Bounding an observable with 2-RDM conditions: 8 electrons in 6 orbitals of the molecule CC1OC1=N with its O–C4–N–H10 dihedral at 50°

The molecule C₃H₅NO (SMILES CC1OC1=N, with its heavy atoms numbered from the left), turned about its C4–N bond so that the dihedral O–C4–N–H10 is 50° (from 0°). Bond lengths in Å: O–C4 1.34; C4–N 1.23. We keep 8 electrons in 6 localized RHF/6-31G* orbitals, and freeze the other 30. Filled in the mean field: 1 = σ(O–C4), 2 = p(O), 3 = sp(N), 4 = π(C4–N). Empty: 5 = π*(C4–N), 6 = σ*(O–C4).

H = Σ h_pq E_pq + ½ Σ (pq|rs)(E_pq E_rs − δ_qr E_ps), where E_pq = a_p†a_q + b_p†b_q, and a and b annihilate up and down electrons. Our bounds are for this finite model, defined by these rounded integrals, with h_pq = h_qp, (pq|rs) = (qp|rs) = (rs|pq) and all others zero. Repulsion integrals under 8 were replaced by their mean field. All energies are in millihartree.
h11 = −4336, h22 = −3436, h33 = −3151, h44 = −3148, h55 = −2945, h66 = −3022, h12 = −12, h13 = 19, h14 = −29, h16 = −132, h23 = −5, h24 = −50, h25 = 25, h34 = −38, h35 = 1, h36 = −59, h45 = −23, h46 = 25, h56 = −59
(11|11) = 854, (11|22) = 647, (11|33) = 257, (11|44) = 322, (11|55) = 445, (11|66) = 705, (22|22) = 713, (22|33) = 212, (22|44) = 256, (22|55) = 358, (22|66) = 548, (33|33) = 709, (33|44) = 512, (33|55) = 435, (33|66) = 315, (44|44) = 545, (44|55) = 484, (44|66) = 372, (55|55) = 533, (55|66) = 483, (66|66) = 666
(12|12) = 64, (15|15) = 15, (16|16) = 170, (25|25) = 49, (26|26) = 25, (34|34) = 39, (35|35) = 29, (36|36) = 30, (45|45) = 123, (46|46) = 12, (56|56) = 32
(11|13) = 20, (11|16) = 85, (11|24) = 21, (11|25) = −46, (11|35) = 9, (11|36) = 66, (11|45) = 93, (11|46) = −11, (22|13) = 24, (22|16) = 141, (22|25) = −106, (22|36) = 50, (22|45) = 62, (22|46) = −9, (33|16) = −44, (33|24) = −21, (33|25) = 46, (33|35) = −12, (33|36) = −87, (33|45) = −124, (33|46) = 8, (44|13) = −13, (44|16) = −62, (44|24) = −10, (44|25) = 52, (44|35) = −9, (44|36) = −30, (44|45) = −69, (55|13) = −11, (55|16) = −69, (55|24) = 11, (55|25) = 44, (55|45) = 25, (66|16) = 11, (66|24) = 19, (66|25) = −16, (66|35) = 11, (66|36) = 51, (66|45) = 87, (66|46) = −9
(12|14) = 8, (12|26) = 24, (12|46) = −10, (12|56) = −26, (13|16) = 25, (13|25) = −10, (14|56) = −11, (15|26) = −13, (15|46) = −9, (15|56) = −16, (16|24) = −13, (16|25) = −69, (16|45) = −21, (24|36) = 8, (24|45) = 25, (25|36) = −10, (34|35) = −29, (34|45) = −10, (35|45) = 17, (36|45) = 42, (45|46) = −9, (46|56) = 14

We want two-sided bounds on A = E52, the one-electron density matrix element between p(O) and π*(C4–N), in the lowest singlet. Which conditions matter for it? The variational 2-RDM (two-electron reduced density matrix) lower bound, or bootstrap, is a semidefinite program. Its unknowns are the one- and two-body moments (expectation values), and it minimizes ⟨H⟩ under conditions that the true state meets. The moments that it finds, the minimizer, need not be those of any state. They can be taken real, and averaged over spin rotations. We start with the sum rules ⟨N⟩ = 8, ⟨E_pq N⟩ = 8⟨E_pq⟩ and ⟨S²⟩ = 0, and with ⟨O†O⟩ ≥ 0 for every O that removes two electrons (the P condition), adds two (Q) or moves one (G). To bound A, we minimize ⟨A⟩ or ⟨−A⟩ instead, with the ceiling ⟨H⟩ ≤ −16747.70, which is just above the energy of the trial state. At each step we try further conditions, going on to larger ones, up to a limit, if none gains much. We shortlist them by their results, and from that list keep the cheapest that narrows the range at least nine tenths as much as the best. Tables also give the gain in the energy bound.

For orbital 1, say, α1 = a1†a1, β1 = b1†b1, α1′ = 1 − α1, n1 = E11, m1 = 2 − n1, S1 is its spin, and z1 and d1 project on zero and double occupation. A configuration lists the number of electrons in each orbital. We compare with a trial state, here the lowest singlet eigenvector, at −16747.707. Its main configurations, with their weights rounded down, are 222200 96.5%, 222020 1.7%, 022202 0.41%, 112211 0.38%, 221111 0.26%, 222110 0.11%. Numbers are computed in floating point unless they are called proved. Proved bounds are rounded outwards. Unproved energies and gains can be off by 1 in their last digit, as we round them so that they add up. Working uses the printed numbers, an expectation value given without working uses the unrounded moments, and a 0 may be a small number rounded.

The trial state has ⟨A⟩ = 0.0425. Adding λA to H, made Hermitian, would change its energy by λ⟨A⟩ − ½χλ² to second order, with χ = 1.73 per hartree. So actual states with a small extra energy g can shift ⟨A⟩ by about √(2χg). P, Q and G bound the energy by −16749.138, which is g = 1.438 below the ceiling, and that suggests a range of ±0.0705. Diagonalizing H + λA for all λ shows that actual singlet states within that g shift it by −0.0712 and +0.0699 at most.

Step 1. The range is −0.0287 to 0.1128, a width of 0.1415. We always look at the end that is further from the trial state's value. Here that is the lower end, the minimizer of ⟨A⟩. We show a few of the moments, rounded, in units of 10⁻⁴. We mostly pick ones that differ a lot from the trial state's, or that A or a test below depends on.
moment | meaning | trial state | minimizer
m4 | holes in π(C4–N) | 400 | 433
m1n6 | holes in σ(O–C4) times electrons in σ*(O–C4) | 216 | 239
n5n6 | electrons in π*(C4–N) times electrons in σ*(O–C4) | 87 | 138
E52 | an electron from p(O) to π*(C4–N) | 425 | −287
E54² | a pair from π(C4–N) to π*(C4–N) | −2603 | −2711
E65² | a pair from π*(C4–N) to σ*(O–C4) | 32 | 49
E24E54 | electrons from π(C4–N) to p(O) and from π(C4–N) to π*(C4–N) | 53 | −47
Against the trial state, the minimizer changes the terms of H that move no electrons by +0.62. Among the others, it saves most on moving a pair from π(C4–N) to π*(C4–N) (−1.33), then a pair from σ(O–C4) to σ*(O–C4) (−1.24), then two electrons from π(C4–N) to p(O) and π*(C4–N) (−0.50).
With K = n5 + n6 electrons excited, ⟨K(K − 1)⟩/⟨K⟩ would be 1 for double excitations alone. It is 1.00 in the trial state and 1.17 in the minimizer, whose excitations come in larger bunches.

In the first two steps we search separately for broken equations ⟨[H, E_pq]⟩ = 0, and may reserve a numbered test for one of them, even if other kinds of test promise more. To find the other numbered tests, we scan thousands of simple inequalities at the minimizer, and pick a few that it breaks, favouring short ones with a large estimated gain.

(1) An eigenstate's energy doesn't change to first order when p(O) is rotated into π*(C4–N), so ⟨[H, E52]⟩ = 0. We write out the commutator's largest terms, with the moments as plain numbers, and add the others last.
⟨[H, E52]⟩ = ⟨−210 E61E52 + 629 E52 + 150 E52² − 25 E54² − 4 − 79 m4 + 39.5 m4n5 + …⟩ = −210(0.1087) + 629(−0.0287) + 150(−0.0547) − 25(−0.2711) − 4 − 79(0.0433) + 39.5(0.0826) + 7.62 ≈ −38.84, which is impossible.

Erdahl's T1 condition is ⟨O†O + OO†⟩ ≥ 0 for any sum O of products of three annihilators. The three-body terms cancel.
(2) This tests the amplitude for moving a pair from π(C4–N) to π*(C4–N) with the T1 operators u = a1a6b6, v = a1a5b5 and w = a1a4b4, writing (u,v) for ⟨u†v + vu†⟩.
(u,u) = ⟨α1α6β6 + α1′α6′β6′⟩ = ⟨½ m1 + d6 − ½ m1n6⟩ = ½(134) + 55 − ½(239) = 2.5
(v,v) = ⟨α1α5β5 + α1′α5′β5′⟩ = ⟨½ m1 + d5 − ½ m1n5⟩ = ½(134) + 207 − ½(72) = 238
(w,w) = ⟨α1α4β4 + α1′α4′β4′⟩ = ⟨1 − ½ m1 − m4 + z4 + ½ m1m4⟩ = 10000 − ½(134) − 433 + 191 + ½(25) = 9703.5
(u,v) = ⟨a6†b6†b5a5⟩ = ⟨½ E65²⟩ = ½(49) = 24.5
(u,w) = ⟨a6†b6†b4a4⟩ = ⟨½ E64²⟩ = ½(−75) = −37.5
(v,w) = ⟨a5†b5†b4a4⟩ = ⟨½ E54²⟩ = ½(−2711) = −1355.5
For O = 20u − 7v − w, (O,O) = 400(2.5) + 49(238) + 9703.5 − 280(24.5) − 40(−37.5) + 14(−1355.5) = −1971.5, which is impossible. The trial state gives 2125.

T2 is like T1, but for products of a creator followed by two annihilators. Braces limit O to some orbitals. Three sets in braces give the orbitals for each of O's three factors. Doublet or quartet limits O to that spin. We can ask that a few orbitals have a positive reduced density matrix, with only the electron numbers and spins that the other orbitals can complete. Its higher moments are new unknowns, shared with any other condition on those orbitals. The Brillouin conditions are ⟨[H, E_pq]⟩ = 0, which holds in any eigenstate. The stability condition is ⟨[O†, [H, O]]⟩ ≥ 0 for every combination O of the E_pq, which keeps N and S and so can't lower the energy.
A condition's cost is its number of Lagrange multipliers: one for an equation or inequality, and r(r + 1)/2 for each spin block with r rows, which makes 2034 for P, Q and G.
To search for good orbitals for a type of condition, we estimate the gains of many choices for the end that we look at, solve with up to three of the most promising, and list the best for that end. Other candidates may just take the orbitals of a numbered test. In all we solve with 12 conditions, and list 8.
condition | cost | energy gain | least ⟨A⟩ | greatest ⟨A⟩ | width
(1) alone | 1 | 0.000 | 0.0130 | 0.0725 | 0.0595
Brillouin conditions | 15 | 0.000 | 0.0191 | 0.0656 | 0.0465
quartet T2 on {2,4,5} | 45 | 0.036 | −0.0280 | 0.1119 | 0.1399
T1 on {1}{4,5,6}{4,5,6} | 51 | 0.022 | −0.0282 | 0.1124 | 0.1406
T1 on {1,4,5,6} | 220 | 0.033 | −0.0278 | 0.1121 | 0.1399
density matrices of {1,3,6}, {2,4,5} and {3,4,6} | 273 | 0.224 | −0.0230 | 0.1072 | 0.1302
T1 on {1}{1,2,3,5,6}{2,3,4,5,6} | 490 | 0.088 | −0.0260 | 0.1111 | 0.1371
stability condition | 666 | 0.000 | −0.0287 | 0.1128 | 0.1415
The Brillouin conditions close 0% of the energy gap, but 67% of the range. We keep the Brillouin conditions.

Step 2. We look at the lower end, the minimizer of ⟨A⟩.
moment | meaning | trial state | minimizer
m2 | holes in p(O) | 86 | 40
m4 | holes in π(C4–N) | 400 | 466
E52 | an electron from p(O) to π*(C4–N) | 425 | 191
E54² | a pair from π(C4–N) to π*(C4–N) | −2603 | −2834
E41E65 | electrons from σ(O–C4) to π(C4–N) and from π*(C4–N) to σ*(O–C4) | 60 | 156
⟨K(K − 1)⟩/⟨K⟩ is 1.16, against 1.00 in the trial state.

(3) This tests the amplitude for moving two electrons from σ(O–C4) and π*(C4–N) to π(C4–N) and σ*(O–C4) with the T2 operators u = E41a6, v = E46a3 and w = E56a6.
(u,u) = ⟨m1 − ½ m1m4 − ½ m1n6 + ½ m4n6 − 2 S1·S4⟩ = 129 − ½(37) − ½(240) + ½(63) − 2(−5) = 32
(v,v) = ⟨m3 − ½ m3m4 − ½ m3n6 + ½ m4n6 − 2 S4·S6⟩ = 47 − ½(30) − ½(58) + ½(63) − 2(−1) = 36.5
(w,w) = ⟨½ n5 + d6 − ½ n5n6⟩ = ½(514) + 58 − ½(118) = 256
(u,v) = ⟨½ E31 − ½ E34E41 + ½ E61E36⟩ = ½(−1) − ½(−15) + ½(3) = 8.5
(u,w) = ⟨½ E41E65⟩ = ½(156) = 78
(v,w) = ⟨−½ E43E65 − ½ E63E45⟩ = −½(−74) − ½(166) = −46
For O = 5u − 3v − 2w, (O,O) = 25(32) + 9(36.5) + 4(256) − 30(8.5) − 20(78) + 12(−46) = −214.5, which is impossible. The trial state gives 1090.

(4) This tests the amplitude for moving two electrons from σ(O–C4) and π*(C4–N) to π(C4–N) and σ*(O–C4) with the T2 operators u = b1†a1a6, v = b1†a4a5 and w = b4†a1a5.
(u,u) = ⟨α1β1′α6 + α1′β1α6′⟩ = ⟨½ m1 − z1 + ⅔ S1·S6⟩ = ½(129) − 53 + ⅔(−13) ≈ 2.8
(v,v) = ⟨β1′α4α5 + β1α4′α5′⟩ = ⟨½ m4 − ¼ m1m4 + ¼ m1n5 − ¼ m4n5 + ⅓ S1·S4 + ⅓ S1·S5 + ⅓ S4·S5⟩ = ½(466) − ¼(37) + ¼(72) − ¼(897) + ⅓(−5) + ⅓(2) + ⅓(−26) ≈ 7.8
(w,w) = ⟨α1β4′α5 + α1′β4α5′⟩ = ⟨½ m1 − ¼ m1m4 − ¼ m1n5 + ¼ m4n5 + ⅓ S1·S4 + ⅓ S1·S5 + ⅓ S4·S5⟩ = ½(129) − ¼(37) − ¼(72) + ¼(897) + ⅓(−5) + ⅓(2) + ⅓(−26) ≈ 252
(u,v) = ⟨a1†a6†a5a4⟩ = ⟨⅙ E14E65 − ⅙ E64E15⟩ = ⅙(−3) − ⅙(−4) ≈ 0.2
(u,w) = ⟨−a6†b4†b1a5⟩ = ⟨−⅓ E41E65 − ⅙ E61E45⟩ = −⅓(156) − ⅙(−47) ≈ −44
(v,w) = ⟨−a4†b4†b1a1⟩ = ⟨−½ E41²⟩ = −½(47) = −23.5
For O = 5u + 2v + w, (O,O) = 25(2.8) + 4(7.8) + 252 + 20(0.2) + 10(−44) + 4(−23.5) ≈ −177, which is impossible. The trial state gives 185.

T2′ extends T2 by letting each of its two squares add its own single annihilators, on any of the same orbitals, to O.
We solve with 21 conditions, and list 10. From a long list like this one we also drop some at random, but never the best of all for that end.
condition | cost | energy gain | least ⟨A⟩ | greatest ⟨A⟩ | width
(4) alone | 1 | 0.004 | 0.0204 | 0.0656 | 0.0452
(3) with any coefficients | 6 | 0.000 | 0.0193 | 0.0656 | 0.0463
(4) with any coefficients | 6 | 0.012 | 0.0205 | 0.0656 | 0.0451
density matrix of {1,3,6} | 91 | 0.081 | 0.0201 | 0.0653 | 0.0452
T2′ on {1,4}†{1}{5,6} | 146 | 0.007 | 0.0200 | 0.0656 | 0.0456
density matrix of {1,4,5,6} | 507 | 0.597 | 0.0274 | 0.0617 | 0.0343
T2′ on {1,3,6} | 606 | 0.008 | 0.0193 | 0.0656 | 0.0463
T1 on {1,3,5}{1,4,6}{3,4,5,6} | 721 | 0.064 | 0.0211 | 0.0653 | 0.0442
T1 on {1,3,4,5,6} | 875 | 0.066 | 0.0215 | 0.0652 | 0.0437
quartet T2 on {1,3,4,5,6} | 1275 | 0.555 | 0.0270 | 0.0624 | 0.0354
We keep the density matrix of {1,4,5,6}.

Step 3. We look at the upper end, the minimizer of ⟨−A⟩.
moment | meaning | trial state | minimizer
m2 | holes in p(O) | 86 | 155
m2n5 | holes in p(O) times electrons in π*(C4–N) | 109 | 224
E52 | an electron from p(O) to π*(C4–N) | 425 | 617
E52² | a pair from p(O) to π*(C4–N) | −656 | −1041
E61E52 | electrons from σ(O–C4) to σ*(O–C4) and from p(O) to π*(C4–N) | 1193 | 1421

A triangle inequality says that the probabilities of an occupation pattern on three spin orbitals and of its opposite have a nonnegative sum.
We solve with 17 conditions, and list 9.
condition | cost | energy gain | least ⟨A⟩ | greatest ⟨A⟩ | width
density matrix of {1,2,5} | 91 | 0.119 | 0.0280 | 0.0601 | 0.0321
doublet T2 on {2,4,5}†{6}{2,3,4,5} | 300 | 0.032 | 0.0275 | 0.0613 | 0.0338
all triangle inequalities | 440 | 0.000 | 0.0274 | 0.0617 | 0.0343
density matrix of {1,2,5,6} | 507 | 0.333 | 0.0303 | 0.0572 | 0.0269
density matrices of {1,2,4,5} and {1,2,5,6} | 1014 | 0.448 | 0.0318 | 0.0553 | 0.0235
quartet T2 on {1,2,3}†{1,2,3,5,6}{2,3,4,5,6} | 1035 | 0.168 | 0.0287 | 0.0590 | 0.0303
T1 on {2,5}{3,4,5,6}{1,3,4,5,6} | 1082 | 0.052 | 0.0278 | 0.0610 | 0.0332
T2 on {1,2,3,6}†{5,6}{1,2,3,6} | 2236 | 0.113 | 0.0280 | 0.0599 | 0.0319
all of T1 | 2695 | 0.305 | 0.0302 | 0.0577 | 0.0275
We keep the density matrices of {1,2,4,5} and {1,2,5,6}.

Step 4. We look at the upper end, the minimizer of ⟨−A⟩.
moment | meaning | trial state | minimizer
m2 | holes in p(O) | 86 | 130
m2n5 | holes in p(O) times electrons in π*(C4–N) | 109 | 178
E52 | an electron from p(O) to π*(C4–N) | 425 | 553
E52² | a pair from p(O) to π*(C4–N) | −656 | −920
E61E52 | electrons from σ(O–C4) to σ*(O–C4) and from p(O) to π*(C4–N) | 1193 | 1361

We solve with 12 conditions, and list 6.
condition | cost | energy gain | least ⟨A⟩ | greatest ⟨A⟩ | width
T1 on {1,2,3,4} | 220 | 0.000 | 0.0318 | 0.0553 | 0.0235
density matrix of {3,4,5,6} | 507 | 0.100 | 0.0332 | 0.0534 | 0.0202
all of T1 | 2695 | 0.087 | 0.0329 | 0.0537 | 0.0208
T2′ on {3,4,5,6} | 2928 | 0.007 | 0.0318 | 0.0551 | 0.0233
T2 on {2,3,4,5}†{4,5,6}{2,3,5,6} | 3906 | 0.005 | 0.0318 | 0.0552 | 0.0234
T2 on {1,2,3,4,5,6}†{4,5,6}{2,3,4,5,6} | 9486 | 0.110 | 0.0333 | 0.0533 | 0.0200
We keep the density matrix of {3,4,5,6}.

Step 5. We look at the upper end, the minimizer of ⟨−A⟩.
moment | meaning | trial state | minimizer
m2 | holes in p(O) | 86 | 123
m2n5 | holes in p(O) times electrons in π*(C4–N) | 109 | 165
E52 | an electron from p(O) to π*(C4–N) | 425 | 534
E52² | a pair from p(O) to π*(C4–N) | −656 | −874
E61E52 | electrons from σ(O–C4) to σ*(O–C4) and from p(O) to π*(C4–N) | 1193 | 1341

We solve with 13 conditions, and list 8.
condition | cost | energy gain | least ⟨A⟩ | greatest ⟨A⟩ | width
stability condition | 666 | 0.000 | 0.0332 | 0.0534 | 0.0202
quartet T2 on {1,2,4,5,6} | 1275 | 0.014 | 0.0333 | 0.0531 | 0.0198
T2 on {1,3,4,6} | 2380 | 0.001 | 0.0332 | 0.0534 | 0.0202
doublet T1 | 2485 | 0.070 | 0.0343 | 0.0521 | 0.0178
all of T1 | 2695 | 0.070 | 0.0343 | 0.0521 | 0.0178
quartet T2 | 4095 | 0.095 | 0.0348 | 0.0514 | 0.0166
T2 on {1,2,3,4,6}†{1,5,6}{2,3,5,6} | 6085 | 0.008 | 0.0332 | 0.0532 | 0.0200
T2′ on {1,2,4,5}†{1,2,3,5,6}{1,2,3,4,5,6} | 13458 | 0.107 | 0.0349 | 0.0510 | 0.0161
We keep T2′ on {1,2,4,5}†{1,2,3,5,6}{1,2,3,4,5,6}.

For comparison, we add whole conditions to P, Q and G in place of ours.
condition | cost | energy gap | width | width with the Brillouin conditions too
all of T1 | 2695 | 0.941 | 0.1144 | 0.0361
all of T2′ | 30201 | 0.029 | 0.0221 | 0.0070

For the conditions that we kept, the Lagrange multipliers write A and −A as constants plus terms with nonnegative expectation values (sum-of-squares certificates, too long to print). Rounding them and the trial state, checking in exact arithmetic and rounding the result outwards proves 0.0348 ≤ ⟨A⟩ ≤ 0.0510.